Bounds on the torsion barrier of B₂H₄

B₂H₄ has the twofold axis z along its middle bond, and its two ends twisted by τ from the planar (yz) form. The geometries, and the symmetries whose lowest states are wanted, are (each labelled in its own group):
τ | B–H | B–B | ∠HBB | state | configuration
0° | 1.21 Å | 1.75 Å | 122° | ¹Ag in D₂h | 2b₁u² 1b₂u² 1b₃g² 3ag²
45° | 1.21 Å | 1.69 Å | 122° | ¹A in D₂ | 2b₁² 1b₂² 1b₃² 3a²
90° | 1.21 Å | 1.64 Å | 122° | ¹A in D₂ | 2b₁² 1b₂² 1b₃² 3a²

At each geometry Ĥ is the Coulomb Hamiltonian of 8 electrons (6 more are frozen) in 8 orbitals: the highest occupied orbitals of restricted Hartree–Fock in cc-pVDZ, and the virtual combinations that complete the STO-3G space by largest overlap, less the highest 3. Its rounded integrals define a finite-basis problem, not the continuum one. Bound the energy differences, in mEh, from k Lanczos steps on each Hartree–Fock (HF) determinant. Bounds are rounded outwards. Widths are taken from the printed bounds; other table entries, intermediate steps and diagnostics use unrounded values.

As exceptions, Ritz differences, bounds on differences and percentages based on them come from bounds that are already rounded. The percentage after “at least” is rounded down.

Count each spectrum from its own HF energy (−51.636 Eh at 90°), so that the first Lanczos element is a₁ = 0. Later diagonal elements are a_k, and off-diagonal ones b_k. β is the second level rounded down, proved by an untimed Cholesky factorization of the whole matrix with its lowest state lifted. Percentages are the largest uncertified weights of excitations.
τ | HF energy | states | second level | β | largest part of b₁² | b₁ | a₂ | b₂
0° | 16.5215 | 258 | 85% 3ag² → 1b₃u² | 341 | 21% 2b₁u 1b₂u → 3b₁u 2b₂u | 138.95 | 1647.14 | 372.20
45° | 8.08091 | 468 | 87% 1b₃ → 2b₃ | 243 | 21% 2b₁ 1b₂ → 3b₁ 3b₂ | 146.32 | 1671.74 | 379.21
90° | 0 | 468 | 49% 1b₃ → 2b₃ | 291 | 16% 1b₂ 1b₃ → 3b₁ 4a | 156.64 | 1605.66 | 386.58

The lowest Ritz value U is an upper bound, and Temple's U − σ²/(β − U) a lower one. Lehmann's, the best from the same moments, is the lowest level after adding the diagonal element that makes β an eigenvalue. Take k = 2. At 90°, U = 1605.66/2 − √(1605.66²/4 + 156.64²) ≈ −15.14, with the residual σ = 386.58×15.14/√(156.64² + 15.14²) = 37.19, so Temple gives −15.14 − 37.19²/306.14 ≈ −19.7. Lehmann's extra element is 291 + 386.58²/(1605.66 − 291 + 156.64²/291) = 397.8, which gives −19.4. At 0°, U = 1647.14/2 − √(1647.14²/4 + 138.95²) ≈ −11.64, with the residual σ = 372.20×11.64/√(138.95² + 11.64²) = 31.07, so Temple gives −11.64 − 31.07²/352.64 ≈ −14.4. Lehmann's extra element is 341 + 372.20²/(1647.14 − 341 + 138.95²/341) = 442.7, which gives −14.3.

To enclose the difference between 0° and 90° (uncertified, 20.06), start from that of the HF energies, add a bound on the first one's correlation energy, and subtract the opposite bound on the second's. The correlation energies shown use Lehmann's bound:
k | ms | correlation, 90° | correlation, 0° | Ritz difference (no bound) | Temple | Lehmann | width/difference
1 | 0.4 | [−84.4, 0] | [−56.7, 0] | 16.5 | [−40.2, 101.0] | [−40.2, 101.0] | 7.0
2 | 0.6 | [−19.4, −15.1] | [−14.3, −11.6] | 20.0 | [17.2, 24.7] | [17.3, 24.4] | 0.35
3 | 0.7 | [−16.71, −15.88] | [−12.98, −12.24] | 20.16 | [18.99, 21.25] | [19.42, 21.00] | 0.079
4 | 0.8 | [−16.30, −16.06] | [−12.70, −12.47] | 20.11 | [19.72, 20.48] | [19.88, 20.36] | 0.024
6 | 1 | [−16.173, −16.144] | [−12.628, −12.599] | 20.07 | [19.976, 20.119] | [20.037, 20.096] | 0.0029

Against the uncertified −16.157 and −12.623, the printed upper bounds at k = 4 are off by 0.097 and 0.153, which cancel to 0.056 in their difference. In the enclosure they add, along with Lehmann's 0.143 and 0.077, to 0.47 before its own rounding. The first row to prove that 0° lies above 90° is k = 2. Correlation within this space raises the difference by at least 21%.

τ | largest weights (uncertified) | correlation, k = 6 | above 90° | kJ/mol | CCSD(T), kJ/mol
0° | 99% RHF | [−12.628, −12.599] | [20.037, 20.096] | [52.60, 52.77] | 48.3
45° | 99% RHF | [−13.800, −13.747] | [10.424, 10.507] | [27.36, 27.59] | 23.7
90° | 99% RHF | [−16.173, −16.144] | 0 | 0 | 0

No other symmetry of the same spin in this space falls below these bounds. So in this model any path from 90° through the 0° geometry climbs at least 52.60 kJ/mol; other paths are not bounded. The last column, uncertified, correlates the valence electrons in all of cc-pVDZ. It puts 0° 8.3% below the middle of its interval, an effect of the small space that the bounds do not cover.